Model of an ion on its first red and second blue sidebands with a Stark term: bounds on ⟨σz⟩

A doublet (σz = ±1, σ₊ = σ₋† = |↑⟩⟨↓|) couples to an untruncated oscillator a. In units of a's quantum,
H = a†a + 0.25σz − 0.1σz a†a + (aσ₊ + a†σ₋) + 0.3(a†²σ₊ + a²σ₋).
Enclose ⟨σz⟩ in the lowest of the states that H connects to |0,↓⟩ (no quanta).

Bounds are rounded outwards (lower ones down, upper ones up), and pivots are rounded down. Widths come from the printed numbers.

aσ₊ annihilates |0,↓⟩, and a†²σ₊ and a†σ₋ alternately generate |0,↓⟩, |2,↑⟩, |3,↓⟩, |5,↑⟩, |6,↓⟩, …. In this chain d(n) = ⟨n|H|n⟩ and β(n) = ⟨n−1|H|n⟩², counting sites from 0.
|3j,↓⟩: d(2j) = 3j − 0.25 + 0.1(3j) = 3.3j − 0.25, β(2j) = 3j.
|3j+2,↑⟩: d(2j+1) = (3j+2) + 0.25 − 0.1(3j+2) = 2.7j + 2.05, β(2j+1) = 0.09(3j+2)(3j+1).
Thus d = −0.25, 2.05, 3.05, 4.75, 6.35, 7.45, 9.65, 10.15, … and β = 0, 0.18, 3, 1.8, 6, 5.04, 9, 9.9, ….

The lowest state is a trial state for H + εσz, whose lowest level therefore obeys E(ε) ≤ E(0) + ε⟨σz⟩. So E(0) is needed from above, and E(±ε) from below. The state ψ = (200, −60, 35, −11, 5, −1) has Σψ² = 44972 and Σdψ² = −10000 + 7380 + 3736.25 + 574.75 + 158.75 + 7.45 = 1857.2, and the links subtract 2(12000√0.18 + 2100√3 + 385√1.8 + 55√6 + 5√5.04) ≥ 18781.9, so ⟨H⟩ ≤ (1857.2 − 18781.9)/44972 ≤ −0.3763. Its own value of σz, (−40000 + 3600 − 1225 + 121 − 25 + 1)/44972 ≈ −0.834, is no bound.

For ε = 0.05, d(2j) = 3.3j − 0.3 and d(2j+1) = 2.7j + 2.1. For any weight q > 0, a link can lower the energy by at most qψ(n)² + (β/q)ψ(n−1)², by a completed square. So H ≥ diag R, with R(n) = d(n) − q(n) − β(n+1)/q(n+1) and q(0) = 0. The weights q(2j) = 0.625(3j) and q(2j+1) = 0.625(3j+2) give
R(2j) = 3.3j − 0.3 − 0.625(3j) − 0.144(3j+1) = 0.993j − 0.444,
R(2j+1) = 2.7j + 2.1 − 0.625(3j+2) − 1.6 = 0.825j − 0.75.
Beyond site 5, R(n) ≥ R(7) = 1.725 ≥ x = −0.4189, so there the pivots of H − x, eliminated inwards by p(n) = d(n) − x − β(n+1)/p(n+1), are at least q(n). From q(6) = 5.625, rounding down:
p(5): 7.9189 − 9/5.625 → 6.3189
p(4): 6.7189 − 5.04/6.3189 → 5.9212
p(3): 5.2189 − 6/5.9212 → 4.2055
p(2): 3.4189 − 1.8/4.2055 → 2.9908
p(1): 2.5189 − 3/2.9908 → 1.5158
p(0): 0.1189 − 0.18/1.5158 → 0.0001
All are positive, so E(0.05) ≥ −0.4189.

For ε = −0.05, d(2j) = 3.3j − 0.2 and d(2j+1) = 2.7j + 2. The same q gives R(2j) = 0.993j − 0.344 and R(2j+1) = 0.825j − 0.85. Beyond site 5, R(n) ≥ R(7) = 1.625 ≥ x = −0.3354, and from q(6) = 5.625:
p(5): 7.7354 − 9/5.625 → 6.1354
p(4): 6.7354 − 5.04/6.1354 → 5.9139
p(3): 5.0354 − 6/5.9139 → 4.0208
p(2): 3.4354 − 1.8/4.0208 → 2.9877
p(1): 2.3354 − 3/2.9877 → 1.3312
p(0): 0.1354 − 0.18/1.3312 → 0.0001
So E(−0.05) ≥ −0.3354.

Hence ⟨σz⟩ ≥ (−0.4189 + 0.3763)/0.05 = −0.852 and ⟨σz⟩ ≤ (−0.3763 + 0.3354)/0.05 = −0.818. With more digits in the energies:
last site kept | ε | lower | upper | width/range of σz
2 | ±0.1 | −0.99 | −0.67 | 0.16
2 | ±0.01 | −2.19 | 0.53 | 1.4
2 | ±0.001 | −14.4 | 12.7 | 14
5 | ±0.1 | −0.854 | −0.813 | 0.021
5 | ±0.01 | −0.846 | −0.826 | 0.010
5 | ±0.001 | −0.92 | −0.75 | 0.085
10 | ±0.1 | −0.854 | −0.814 | 0.020
10 | ±0.01 | −0.8379 | −0.8339 | 0.0020
10 | ±0.001 | −0.83612 | −0.83572 | 2.0e-4

The curvature −E″(0) ≈ 0.38 adds about 0.38|ε| to the width at small ε, while errors in the energies are divided by |ε|. From the row with last site 10 and ε = ±0.001, −0.83612 ≤ ⟨σz⟩ ≤ −0.83572.